Order of two Bloch levels at M in a hexagonal lattice with plane group p6

A particle in the infinite continuum has H = −∇² + V, with

V = 0.6 C₁ + 0.6 C₂
C₁ = cos 2x + cos 2y + cos(2x − 2y)
C₂ = cos(3x − 2y) + cos(2x + y) + cos(x − 3y)

The coordinates are the phases bᵢ·r of the cell's reciprocal basis, so ∇² = ∂x² + ∂x∂y + ∂y², with energies in units of ħ²b₁²/2m. Reciprocal vectors G = (h, j) have integer entries, and |G|² = h² + hj + j².

At Bloch vector k = (1/2, 0), sector A is even under (x, y) → (−x, −y). Sector B is odd under (−x, −y). Bound their lowest levels, E_A and E_B, and Δ = E_B − E_A.

Bounds are rounded outwards (lower ones down, upper ones up), and each term in a sum's upper bound is rounded up. Percentages, and bounds on Δ for this V, come from the printed numbers.

Term by term V ≥ −(0.6×3 + 0.6×3) = −3.6, and subdividing the cell proves V ≥ v = −1.81.

Sector A has symmetrized waves of kinetic energy 0.25, 0.75, 1.75, …, of which twelve are needed.

function | kinetic energy t | mean square
f₁ = cos(x/2) | 0.25 | 1/2
f₂ = cos(3x/2) | 2.25 | 1/2
f₃ = cos(3x/2 − 2y) | 3.25 | 1/2
f₄ = cos(x/2 − 2y) | 3.25 | 1/2
f₅ = cos(3x/2 + y) | 4.75 | 1/2
f₆ = cos(5x/2 − 2y) | 5.25 | 1/2
f₇ = cos(x/2 + 2y) | 5.25 | 1/2
f₈ = cos(5x/2) | 6.25 | 1/2
f₉ = cos(3x/2 − 3y) | 6.75 | 1/2
f₁₀ = cos(x/2 − 3y) | 7.75 | 1/2
f₁₁ = cos(7x/2 − 2y) | 9.25 | 1/2
f₁₂ = cos(5x/2 + y) | 9.75 | 1/2

C₁f₁ = (1/2) f₂ + (1/2) f₃ + (1/2) f₄ + (1/2) f₆ + (1/2) f₇ + (1/2) f₈
C₂f₁ = (1/2) f₅ + (1/2) f₆ + (1/2) f₉ + (1/2) f₁₀ + (1/2) f₁₁ + (1/2) f₁₂
Vf₁ = 0.3 f₂ + 0.3 f₃ + 0.3 f₄ + 0.3 f₅ + 0.6 f₆ + 0.3 f₇ + 0.3 f₈ + 0.3 f₉ + 0.3 f₁₀ + 0.3 f₁₁ + 0.3 f₁₂

So f₁ has energy θ = 0.25, and squared couplings (after normalization) w₂ = 0.3² = 0.09, w₃ = 0.3² = 0.09, w₄ = 0.3² = 0.09, w₅ = 0.3² = 0.09, w₆ = 0.6² = 0.36, w₇ = 0.3² = 0.09, w₈ = 0.3² = 0.09, w₉ = 0.3² = 0.09, w₁₀ = 0.3² = 0.09, w₁₁ = 0.3² = 0.09 and w₁₂ = 0.3² = 0.09. W = V − v is nonnegative with mean 1.81 in f₁, so Cauchy–Schwarz gives W ≥ |Wf₁⟩⟨Wf₁|/⟨f₁, Wf₁⟩ (Aronszajn). This rank-one term lifts the lowest level of −∇² + v from −1.56 to at least E, for any E between that and the next level, −1.06, at which Σ w/(t + v − E) ≤ 1.81²/(E + 1.56) − 1.81. At E = −1.07 the left side is 0.09/1.51 + 0.18/2.51 + 0.09/4.01 + 0.45/4.51 + 0.09/5.51 + 0.09/6.01 + 0.09/7.01 + 0.09/8.51 + 0.09/9.01 ≤ 0.060 + 0.072 + 0.023 + 0.100 + 0.017 + 0.015 + 0.013 + 0.011 + 0.010 = 0.321 and the right is at least 4.875, so E_A ≥ −1.07. V averages 0 in f₆, so f₁ + u f₆ has energy (0.25 + 1.2 u + 5.25 u²)/(1 + u²), and u = −0.12 gives E_A ≤ 0.18.

Sector B starts at t = 0.25, 0.75, 1.75, …, of which twelve are needed.

function | t | mean square
g₁ = sin(x/2) | 0.25 | 1/2
g₂ = sin(3x/2) | 2.25 | 1/2
g₃ = sin(3x/2 − 2y) | 3.25 | 1/2
g₄ = sin(x/2 − 2y) | 3.25 | 1/2
g₅ = sin(3x/2 + y) | 4.75 | 1/2
g₆ = sin(5x/2 − 2y) | 5.25 | 1/2
g₇ = sin(x/2 + 2y) | 5.25 | 1/2
g₈ = sin(5x/2) | 6.25 | 1/2
g₉ = sin(3x/2 − 3y) | 6.75 | 1/2
g₁₀ = sin(x/2 − 3y) | 7.75 | 1/2
g₁₁ = sin(7x/2 − 2y) | 9.25 | 1/2
g₁₂ = sin(5x/2 + y) | 9.75 | 1/2

C₁g₁ = −(1/2) g₂ − (1/2) g₃ + (1/2) g₄ + (1/2) g₆ + (1/2) g₇ + (1/2) g₈
C₂g₁ = −(1/2) g₅ − (1/2) g₆ + (1/2) g₉ − (1/2) g₁₀ + (1/2) g₁₁ + (1/2) g₁₂
Vg₁ = −0.3 g₂ − 0.3 g₃ + 0.3 g₄ − 0.3 g₅ + 0.3 g₇ + 0.3 g₈ + 0.3 g₉ − 0.3 g₁₀ + 0.3 g₁₁ + 0.3 g₁₂

Here θ = 0.25, and w₂ = 0.3² = 0.09, w₃ = 0.3² = 0.09, w₄ = 0.3² = 0.09, w₅ = 0.3² = 0.09, w₇ = 0.3² = 0.09, w₈ = 0.3² = 0.09, w₉ = 0.3² = 0.09, w₁₀ = 0.3² = 0.09, w₁₁ = 0.3² = 0.09 and w₁₂ = 0.3² = 0.09. Now W has mean 1.81, and E = −1.07 lies between −1.56 and −1.06. The sum is 0.09/1.51 + 0.18/2.51 + 0.09/4.01 + 0.09/4.51 + 0.09/5.51 + 0.09/6.01 + 0.09/7.01 + 0.09/8.51 + 0.09/9.01 ≤ 0.060 + 0.072 + 0.023 + 0.020 + 0.017 + 0.015 + 0.013 + 0.011 + 0.010 = 0.241, against 1.81²/0.49 − 1.81 ≥ 4.875, so E_B ≥ −1.07. V averages 0 in g₂, so g₁ + u g₂ has energy (0.25 − 0.6 u + 2.25 u²)/(1 + u²), and u = 0.15 gives E_B ≤ 0.21.

So far −1.25 ≤ Δ ≤ 1.28, which leaves the order open. Now let P project on a sector's n functions of least kinetic energy, listed above or not. Ritz's upper bound ignores the rest. Schur's lower bound keeps the couplings to them, but lowers V to −1.81 among them. Aronszajn's lowers W = V + 1.81 ≥ 0 to WP(PWP)⁻¹PW, and also bounds the second level, which Temple's inequality needs.

sector | n | Ritz (upper) | Schur | Aronszajn | Temple | (upper − best lower)/splitting | time
A | 1 | 0.25 | −1.07 | −1.07 | no bound | 3656% | 3 ms
A | 4 | 0.25 | −0.25 | −0.15 | −11.19 | 1108% | 3 ms
A | 9 | 0.15 | −0.04 | −0.02 | −2.35 | 471% | 3 ms
A | 21 | 0.0275 | 0.0247 | 0.0248 | −0.0590 | 7.5% | 4 ms
A | 48 | 0.025118 | 0.025103 | 0.025103 | 0.024194 | 0.042% | 6 ms
A | 106 | 0.02510418 | 0.02510417 | 0.02510417 | 0.02510381 | 2.8×10⁻⁵% | 14 ms
B | 1 | 0.25 | −1.07 | −1.07 | no bound | 3656% | 3 ms
B | 4 | 0.25 | −0.16 | −0.10 | −4.87 | 970% | 3 ms
B | 9 | 0.137 | 0.030 | 0.037 | −1.586 | 277% | 3 ms
B | 21 | 0.0622 | 0.0610 | 0.0611 | 0.0238 | 3.0% | 4 ms
B | 48 | 0.061221 | 0.061204 | 0.061204 | 0.060170 | 0.047% | 5 ms
B | 106 | 0.06120516 | 0.06120515 | 0.06120515 | 0.06120481 | 2.8×10⁻⁵% | 16 ms

Hence 0.03610097 ≤ Δ ≤ 0.03610099, and A is lower. Among all the levels at this k (uncertified), E_A is band 1 and E_B is band 2.

First-order perturbation theory gives Δ = 0, missing the splitting. Second order gives 0.25 − 0.09/2 − 0.18/3 − 0.09/4.5 − 0.45/5 − 0.09/6 − 0.09/6.5 − 0.09/7.5 − 0.09/9 − 0.09/9.5 ≈ −0.0253 for A, which is provably too low, by about 140% of |Δ|. For B it gives 0.25 − 0.09/2 − 0.18/3 − 0.09/4.5 − 0.09/5 − 0.09/6 − 0.09/6.5 − 0.09/7.5 − 0.09/9 − 0.09/9.5 ≈ 0.0467, which is provably too low, by about 40% of |Δ|.

By Hellmann–Feynman, ⟨C⟩ is a level's slope in that term's amplitude. Every term has mean 0 in f₁ and g₁. The means in the converged states are uncertified.

term | mean in state A | in state B
C₁ | −0.40 | −0.38
C₂ | −0.27 | −0.22

Removing any one term leaves a proved |Δ| ≤ 0.000001.